Ising model on the three-layer fcc(100) film, with J₁, J₁′, J₁″, J₂, J₂′ and J₃

The infinite three-layer fcc(100) film consists of the integer points (x, y, z) with x + y + z even and z = 0, 2 (type A) or 1 (type B), with metric R² = x² + y² + z². Each site has a spin σ = ±1, and H = Σ J σᵢσⱼ, counting each pair once, with couplings labelled by symmetry class.

class | R² | example | pairs per site
1 | 2 | (0,0,0) to (1,0,1), A–B | 8/3
1′ | 2 | (0,0,0) to (1,1,0), A–A | 4/3
1″ | 2 | (1,0,1) to (0,1,1), B–B | 2/3
2 | 4 | (0,0,0) to (2,0,0), A–A, Δz = 0 | 4/3
2′ | 4 | (−1,0,1) to (1,0,1), B–B | 2/3
3 | 6 | (0,0,0) to (2,1,1), A–B | 16/3

Bound the ground-state energy per site, E₀, for (J₁, J₁′, J₁″, J₂, J₂′, J₃) = (−3, 1, −2, −1, −1, 1), (−8, 6, 5, −2, −1, 1), (4, 4, 3, 1, 3, 1) and (10, 8, 10, 5, 4, 1).

With spatial averages C = ⟨σᵢσⱼ⟩, the energy per site is E = (8/3)J₁C₁ + (4/3)J₁′C₁′ + (2/3)J₁″C₁″ + (4/3)J₂C₂ + (2/3)J₂′C₂′ + (16/3)J₃C₃. An inequality that holds in every state of a small cluster can be averaged over all the cluster's symmetry images. That makes it a linear constraint on these moments in any configuration, periodic or not. Below, a, b, c, … are the values on a cluster's sites, in order, and brackets give the classes of their pairs. Each step adds a constraint that the last optimum violates, and minimizes E again. The steps were picked from a wider search, with the final certificate known.

For (−3, 1, −2, −1, −1, 1), E = −8C₁ + (4/3)C₁′ − (4/3)C₁″ − (4/3)C₂ − (2/3)C₂′ + (16/3)C₃. Term by term, E ≥ −18 at the moments (C₁, C₁′, C₁″, C₂, C₂′, C₃) = (1, −1, 1, 1, 1, −1).
On the equilateral triangle a (0,0,0), b (1,1,0), c (1,0,1) [ac, bc in class 1; ab in 1′], ⟨(a+b−c)²⟩ = 3 − 4C₁ + 2C₁′ ≥ 1, as the sum is odd, so L₁ = 1 − 2C₁ + C₁′ ≥ 0. It was −2 at the last optimum; now linear programming gives E ≥ −46/3 at (1, 1, 1, 1, 1, −1).
On the triangle a (0,0,0), b (1,1,0), c (−1,0,1) [ac in 1; ab in 1′; bc in 3], (b+c−a)² ≥ 1 gives L₂ = 1 − C₁ − C₁′ + C₃ ≥ 0. It was −2; now E ≥ −106/9 at (1/3, −1/3, 1, 1, 1, −1).
On (0,0,0), (1,0,1), (2,1,1) [ab in 1; bc in 1″; ac in 3], (a−b+c)² ≥ 1 gives L₃ = 1 − C₁ − C₁″ + C₃ ≥ 0. It was −4/3; now E ≥ −10 at (1/3, −1/3, −1/3, 1, 1, −1).
On (0,0,0), (2,0,0), (0,1,1) [ac in 1; ab in 2; bc in 3], (b+c−a)² ≥ 1 gives L₄ = 1 − C₁ − C₂ + C₃ ≥ 0. It was −4/3; now E ≥ −74/9 at (1/3, −1/3, −1/3, −1/3, 1, −1).
On (0,0,0), (0,1,1), (2,1,1) [ab in 1; bc in 2′; ac in 3], (a−b+c)² ≥ 1 gives L₅ = 1 − C₁ − C₂′ + C₃ ≥ 0. It was −4/3; now E ≥ −22/3 at (1/3, −1/3, −1/3, −1/3, −1/3, −1).
On (2,0,0), (1,1,0), (0,−1,1) [ab in 1′; ac, bc in 3], (a+b+c)² ≥ 1 gives L₆ = 1 + C₁′ + 2C₃ ≥ 0. It was −4/3; now E ≥ −20/3 at (1/2, 0, 0, 0, 0, −1/2).
The certificate is E + 20/3 = (11/6)L₁ + L₂ + (4/3)L₃ + (4/3)L₄ + (2/3)L₅ + (1/2)L₆, in which no term is negative. From above, a search of periodic cells suggests σ = −1 only where y ≡ 0, 1 mod 4 (12-site cell). Per cell 8 of 32, 8 of 16, 4 of 8, 8 of 16, 4 of 8 and 48 of 64 pairs are antiparallel, which matches the optimum, so E₀ = −20/3.
Relative to the ordering energy (a uniformly random configuration’s energy minus this one’s), 20/3, the gap went 170%, 130%, 77%, 50%, 23%, 10%, 0, and dropping one constraint reopens it to 40% (L₁), 30% (L₂), 20% (L₃), 20% (L₄), 10% (L₅) or 10% (L₆). For general couplings the multipliers are (2J₁′ + J₁″ + 2J₂ + J₂′ − 6J₁ − 4J₃)/6 on L₁, (J₁″ + 2J₂ + J₂′ + 4J₃ − 2J₁ − 2J₁′)/3 on L₂, −2J₁″/3 on L₃, −4J₂/3 on L₄, −2J₂′/3 on L₅ and (2J₁ + 2J₁′ + J₁″ + 2J₂ + J₂′ + 12J₃)/6 on L₆. Varying J₂ alone, the proof holds for −5/2 ≤ J₂ ≤ 0. Below −5/2 the structure is beaten by σ = +1 everywhere, with moments (1, 1, 1, 1, 1, 1).

For (−8, 6, 5, −2, −1, 1), E = −(64/3)C₁ + 8C₁′ + (10/3)C₁″ − (8/3)C₂ − (2/3)C₂′ + (16/3)C₃. With L₁ to L₆, E ≥ −50/3 at (1/2, 0, −1, 0, 0, −1/2).
On (0,0,0), (1,0,1), (0,1,1) [ab, ac in 1; bc in 1″], (b+c−a)² ≥ 1 gives L₇ = 1 − 2C₁ + C₁″ ≥ 0. It was −1; now E ≥ −44/3 at (0, −1, −1, 1, 1, 0).
The certificate is E + 44/3 = 7L₁ + (8/3)L₄ + (2/3)L₅ + L₆ + 2L₇ + (4/3)(1 + C₁″). Take σ = −1 only where 2x + z ≡ 0, 3 mod 4 (6-site cell). Per cell 8 of 16, 8 of 8, 4 of 4, 0 of 8, 0 of 4 and 16 of 32 pairs are antiparallel, which matches the optimum, so E₀ = −44/3.
Relative to the ordering energy, 44/3, the gap went 14%, 0, and dropping one constraint reopens it to 64% (L₁), 9.1% (L₄), 14% (L₆) or 14% (L₇). Dropping just L₅ costs nothing. As C₃ = −(1/2)L₁ + (1/2)L₆ + (1/2)L₇ − (1/2)(1 + C₁″), any configuration within ε of E₀ has −(3/8)ε ≤ C₃ ≤ (1/2)ε.

For (4, 4, 3, 1, 3, 1), E = (32/3)C₁ + (16/3)C₁′ + 2C₁″ + (4/3)C₂ + 2C₂′ + (16/3)C₃. With L₁ to L₇, E ≥ −64/3 at (−1, −1, −1, −1, −1, 0).
On the sites of L₁, (a+b+c)² ≥ 1 gives L₈ = 1 + 2C₁ + C₁′ ≥ 0. It was −2; now E ≥ −16 at (−1, 1, −1, −1, −1, −1).
On (0,2,0), (−1,0,1), (1,0,1) [bc in 2′; ab, ac in 3], (a+b+c)² ≥ 1 gives L₉ = 1 + C₂′ + 2C₃ ≥ 0. It was −2; now E ≥ −12 at (−1, 1, −1, −1, 1, −1).
On (0,0,0), (2,0,0), (1,0,1) [ac, bc in 1; ab in 2], (a+b+c)² ≥ 1 gives L₁₀ = 1 + 2C₁ + C₂ ≥ 0. It was −2; now E ≥ −32/3 at (0, −1, −1, −1, −1, 0).
On (−1,0,1), (1,0,1), (0,1,1) [ac, bc in 1″; ab in 2′], (a+b+c)² ≥ 1 gives L₁₁ = 1 + 2C₁″ + C₂′ ≥ 0. It was −2; now E ≥ −28/3 at (−1, 1, −1, 1, 1, −1).
On the sites of L₇, (a+b+c)² ≥ 1 gives L₁₂ = 1 + 2C₁ + C₁″ ≥ 0. It was −2; now E ≥ −80/9 at (−1/3, −1/3, −1/3, −1/3, −1/3, −1/3).
On a (0,0,0), b (2,0,0), c (1,1,0), d (0,1,1), e (2,1,1) [ad, be, cd, ce in 1; ac, bc in 1′; ab in 2; de in 2′; ae, bd in 3], ⟨(a+b+c+d+e)²⟩ = 5 + 8C₁ + 4C₁′ + 2C₂ + 2C₂′ + 4C₃ ≥ 1, so L₁₃ = 2 + 4C₁ + 2C₁′ + C₂ + C₂′ + 2C₃ ≥ 0. It was −4/3; now E ≥ −64/9 at (−1/3, −1/3, −1/3, 1, −1/3, −1/3).
On a (2,0,0), b (1,1,0), c (0,−1,1), d (1,0,1), e (0,1,1) [ad, bd, be in 1; ab in 1′; cd, de in 1″; ce in 2′; ac, ae, bc in 3], ⟨(a+b+c+d+e)²⟩ = 5 + 6C₁ + 2C₁′ + 4C₁″ + 2C₂′ + 6C₃ ≥ 1, so L₁₄ = 2 + 3C₁ + C₁′ + 2C₁″ + C₂′ + 3C₃ ≥ 0. It was −4/3; now E ≥ −20/3 at (0, −1, −1, −1, 1, 0).
On a (1,−1,0), b (0,0,0), c (2,0,0), d (1,1,0), e (0,1,1) [be, de in 1; ab, ac, bd, cd in 1′; ad, bc in 2; ae, ce in 3], ⟨(a+b+c+d+e)²⟩ = 5 + 4C₁ + 8C₁′ + 4C₂ + 4C₃ ≥ 1, so L₁₅ = 1 + C₁ + 2C₁′ + C₂ + C₃ ≥ 0. It was −2; now E ≥ −6 at (−1/2, 0, 0, 0, 1, −1/2).
The certificate is E + 6 = (5/3)L₈ + L₁₃ + L₁₄ + (1/3)L₁₅. Take σ = −1 only at (0,0,0), (0,2,0), (1,0,1), (0,3,1), (0,0,2), (0,2,2), with periods (2,2,0), (2,−2,0) (12-site cell). Per cell 16 of 32, 16 of 16, 4 of 8, 0 of 16, 8 of 8 and 32 of 64 pairs are antiparallel, and the moments are (0, −1, 0, 1, −1, 0), so E₀ = −6.
Relative to the ordering energy, 6, the gap went 256%, 167%, 100%, 78%, 56%, 48%, 19%, 11%, 0, and dropping one constraint reopens it to 19% (L₈), 20% (L₁₃), 19% (L₁₄) or 11% (L₁₅). The simpler choice of σ = −1 on type A and σ = +1 on type B has moments (−1, 1, 1, 1, 1, −1), so the certificate's nonzero term is L₁₅ = 2, and it lies (1/3)·2 = 2/3 above the lower bound.

For (10, 8, 10, 5, 4, 1), E = (80/3)C₁ + (32/3)C₁′ + (20/3)C₁″ + (20/3)C₂ + (8/3)C₂′ + (16/3)C₃. With L₁ to L₁₅, E ≥ −16 at (−1/3, −1/3, −1/3, −1/3, −1/3, 1/3).
On a (1,−1,0), b (0,0,0), c (2,0,0), d (1,1,0), e (1,0,1) [ae, be, ce, de in 1; ab, ac, bd, cd in 1′; ad, bc in 2], ⟨(a+b+c+d+e)²⟩ = 5 + 8C₁ + 8C₁′ + 4C₂ ≥ 1, so L₁₆ = 1 + 2C₁ + 2C₁′ + C₂ ≥ 0. It was −2/3; now E ≥ −128/9 at (−1/3, 0, −1/3, −1/3, −1/3, 0).
On a (0,0,0), b (0,−1,1), c (−1,0,1), d (1,0,1), e (0,1,1) [ab, ac, ad, ae in 1; bc, bd, ce, de in 1″; be, cd in 2′], ⟨(a+b+c+d+e)²⟩ = 5 + 8C₁ + 8C₁″ + 4C₂′ ≥ 1, so L₁₇ = 1 + 2C₁ + 2C₁″ + C₂′ ≥ 0. It was −2/3; now E ≥ −208/15 at (−2/5, 0, −1/5, −1/5, 1/5, −1/5).
On a (1,−1,0), b (0,0,0), c (2,0,0), d (1,1,0), e (0,−1,1), f (1,0,1), g (0,1,1) [ae, af, be, bf, bg, cf, df, dg in 1; ab, ac, bd, cd in 1′; ef, fg in 1″; ad, bc in 2; eg in 2′; ag, ce, cg, de in 3], ⟨(a+2b+c+d+e+2f+g)²⟩ = 13 + 32C₁ + 12C₁′ + 8C₁″ + 6C₂ + 2C₂′ + 8C₃ ≥ 1, so L₁₈ = 6 + 16C₁ + 6C₁′ + 4C₁″ + 3C₂ + C₂′ + 4C₃ ≥ 0. It was −12/5; now E ≥ −80/7 at (−1/7, 0, −1/7, −5/7, −3/7, −1/7).
On a (0,0,0), b (2,0,0), c (1,1,0), d (1,0,1), e (0,1,1), f (2,1,1), g (1,2,1) [ad, ae, bd, bf, cd, ce, cf, cg in 1; ac, bc in 1′; de, df, eg, fg in 1″; ab in 2; dg, ef in 2′; af, ag, be, bg in 3], ⟨(a+b+c+d+e+f+g)²⟩ = 7 + 16C₁ + 4C₁′ + 8C₁″ + 2C₂ + 4C₂′ + 8C₃ ≥ 1, so L₁₉ = 3 + 8C₁ + 2C₁′ + 4C₁″ + C₂ + 2C₂′ + 4C₃ ≥ 0. It was −6/7; now E ≥ −56/5 at (−2/5, 0, 1/5, −1/5, −3/5, 1/5).
On (0,0,0), (−1,0,1), (1,0,1) [ab, ac in 1; bc in 2′], (a+b+c)² ≥ 1 gives L₂₀ = 1 + 2C₁ + C₂′ ≥ 0. It was −2/5; now E ≥ −100/9 at (−1/3, 0, 0, −1/3, −1/3, 1/6).
The certificate is E + 100/9 = (4/3)L₁₀ + (20/9)L₁₆ + (2/3)L₁₇ + (8/9)L₁₈ + (4/9)L₁₉ + (2/9)L₂₀. Take σ = −1 only where 5x − y ≡ 0, 1, 4, 7, 9, 10 mod 12 (18-site cell). Per cell 32 of 48, 12 of 24, 6 of 12, 16 of 24, 8 of 12 and 40 of 96 pairs are antiparallel, which matches the optimum, so E₀ = −100/9.
Relative to the ordering energy, 100/9, the gap went 44%, 28%, 25%, 2.9%, 0.80%, 0, and dropping one constraint reopens it to 8.0% (L₁₀), 14% (L₁₆), 4.0% (L₁₇), 8.0% (L₁₈), 2.9% (L₁₉) or 0.80% (L₂₀). For general couplings the multipliers are (4J₂ − 2J₁′)/3 on L₁₀, (6J₁′ + 8J₂ + 4J₂′ − 8J₁ − 4J₃)/9 on L₁₆, (J₁″ − 8J₃)/3 on L₁₇, (4J₁ − 4J₂ − 2J₂′ − 4J₃)/9 on L₁₈, (4J₂ + 2J₂′ + 16J₃ − 4J₁)/9 on L₁₉ and (4J₁ − 3J₁″ − 4J₂ + 4J₂′ − 4J₃)/9 on L₂₀. Varying J₁″ alone, the proof holds for 8 ≤ J₁″ ≤ 32/3. Above 32/3 the structure is beaten by σ = −1 only at (0,0,0), (1,3,0), (1,0,1), (1,2,1), (0,0,2), (1,3,2), with periods (2,2,0), (2,−2,0) (12-site cell), with moments (0, 0, −1, −1, 1, 0).

The searches whose results were kept took 1 s.